Four electrons in a row of four wells, in one dimension

Four electrons (ħ = m = 1) move in the continuum on the whole line, in the potential v(x) = −4 exp(−(x + 3.75)²) − 4 exp(−(x + 1.25)²) − 4 exp(−(x − 1.25)²) − 4.5 exp(−(x − 3.75)²). They have the softened Coulomb repulsion w(r) = 2/√(r² + 1). E is the lowest singlet, and E′ the lowest triplet.

Bounds, including those on v, orbital energies and Onsager's cost, are rounded outwards (lower ones down, upper ones up); a tiny safety margin can shift even round values. Gaps and the percentage recovered come from the printed numbers.

Cutting the line at ±9 with Neumann conditions can only lower E, and v ≥ −0.001 outside. With one, two, three or four electrons out there, their repulsion dropped and the rest bounded as below, the energy is at least −7.634 − 0.001 = −7.635, −5.878 − 2 × 0.001 = −5.880, −3.260 − 3 × 0.001 = −3.263 or −4 × 0.001 = −0.004. So a lower bound for |x| < 9 holds on the whole line, up to −7.635.

Inside the cuts, orbitals 1 to 4 have energies of at least −3.260, −2.989, −2.860, −2.728. Dropping w gives E ≥ −2 × 3.260 − 2 × 2.989 = −12.498.

Onsager: w is positive definite, so the four electrons with countercharges 1.1, 0.8, 0.7 and 1.3 at −3.75, −1.25, 1.25 and 3.75 have energy ≥ 0, self-terms included. In place of their repulsion, v gains 1.1w(|x + 3.75|) + 0.8w(|x + 1.25|) + 0.7w(|x − 1.25|) + 1.3w(|x − 3.75|), at a cost of ½(4 + 1.1² + 0.8² + 0.7² + 1.3²)w(0) + 2.35w(2.5) + 1.81w(5) + 1.43w(7.5) ≤ 10.864. The new levels inside the cuts give E ≥ 2 × 0.229 + 2 × 0.321 − 10.864 = −9.764, recovering 70% of w's effect (about 3.93).

A preliminary trial state gives E ≤ −8.55. Bazley's inequality w ≥ P[P(w + c)⁻¹P]⁻¹P − c holds for any projection P and shift c > 0. If P keeps the orbital products with energy under the cutoff −8.55 + 6c, all others stay at or above −8.55, and a finite matrix gives the bound. Projected singly, the pairs in the orbitals (1,1,2,2), even or odd under exchange, would trade means for harmonic means:
pair | number | ⟨w⟩ | 1/⟨1/(w + 0.02)⟩ − 0.02
(1,1) even | 1 | 1.629 | 1.494
(1,2) odd | 3 | 0.525 − 0.036 ≈ 0.489 | 0.422
(1,2) even | 1 | 0.525 + 0.036 ≈ 0.561 | 0.437
(2,2) even | 1 | 1.132 | 0.867
First order is about −12.498 + 1.629 + 3 × 0.489 + 0.561 + 1.132 ≈ −7.709. The cutoff −8.43 keeps 178 singlets and gives −8.574. The best trial state's main configurations in the first eight orbitals have these uncertified weights.
orbitals | energy | in that matrix's lowest state | in the best trial state
(1,1,2,3) | −2 × 3.260 − 2.989 − 2.860 = −12.369 | 0.2750 | 0.2655
(1,1,2,2) | −2 × 3.260 − 2 × 2.989 = −12.498 | 0.2260 | 0.2168
(1,2,2,3) | −3.260 − 2 × 2.989 − 2.860 = −12.098 | 0.1064 | 0.1182
(1,1,4,4) | −2 × 3.260 − 2 × 2.728 = −11.976 | 0.1046 | 0.1013
(1,1,2,4) | −2 × 3.260 − 2.989 − 2.728 = −12.237 | 0.0608 | 0.0576
(1,2,3,4) | −3.260 − 2.989 − 2.860 − 2.728 = −11.837 | 0.0459 | 0.0507
(1,1,3,4) | −2 × 3.260 − 2.860 − 2.728 = −12.108 | 0.0416 | 0.0400
all others | – | 0.1397 | 0.1499

Rayleigh–Ritz with walls at ±9 gives upper bounds, and gaps are relative to w's effect, 3.93.
c | cutoff | Neumann states | lower | upper | gap | time
0.02 | −8.43 | 178 | −8.574 | −8.560 | 0.36% | 0.11 s
0.3 | −6.75 | 491 | −8.5659 | −8.5631 | 0.071% | 0.25 s
0.7 | −4.35 | 1545 | −8.56423 | −8.56355 | 0.017% | 1.7 s
So −8.56423 ≤ E ≤ −8.56355. The trial state has ⟨Σw⟩ ≈ 3.58 and largest natural occupations 1.809, 1.414, 0.590, 0.183, with 1.04197, 0.93427, 0.65347 and 1.37029 electrons nearest to x = −3.75, −1.25, 1.25 and 3.75.

The same method encloses the other states.
state | bound without w (inside the cuts) | main orbitals and weight | lower | upper | minus E
lowest triplet | −12.369 | (1,1,2,4), 38% | −8.5319 | −8.5305 | [0.03165, 0.03373]
lowest quintet | −11.837 | (1,2,3,4), 97% | −8.414903 | −8.414865 | [0.148647, 0.149365]
The ratio of the quintet's excitation energy to the triplet's lies in [4.40, 4.72].

Other repulsions give:
w | E | E′ − E (≥ 0 by Lieb–Mattis)
0.2/√(r² + 1) | [−12.03951, −12.03922] | [0.10126, 0.10184]
0.5/√(r² + 1) | [−11.40949, −11.40854] | [0.07530, 0.07719]
1/√(r² + 1) | [−10.4220, −10.4205] | [0.0499, 0.0545]
3/√(r² + 1) | [−6.918, −6.818] | [0, 0.128]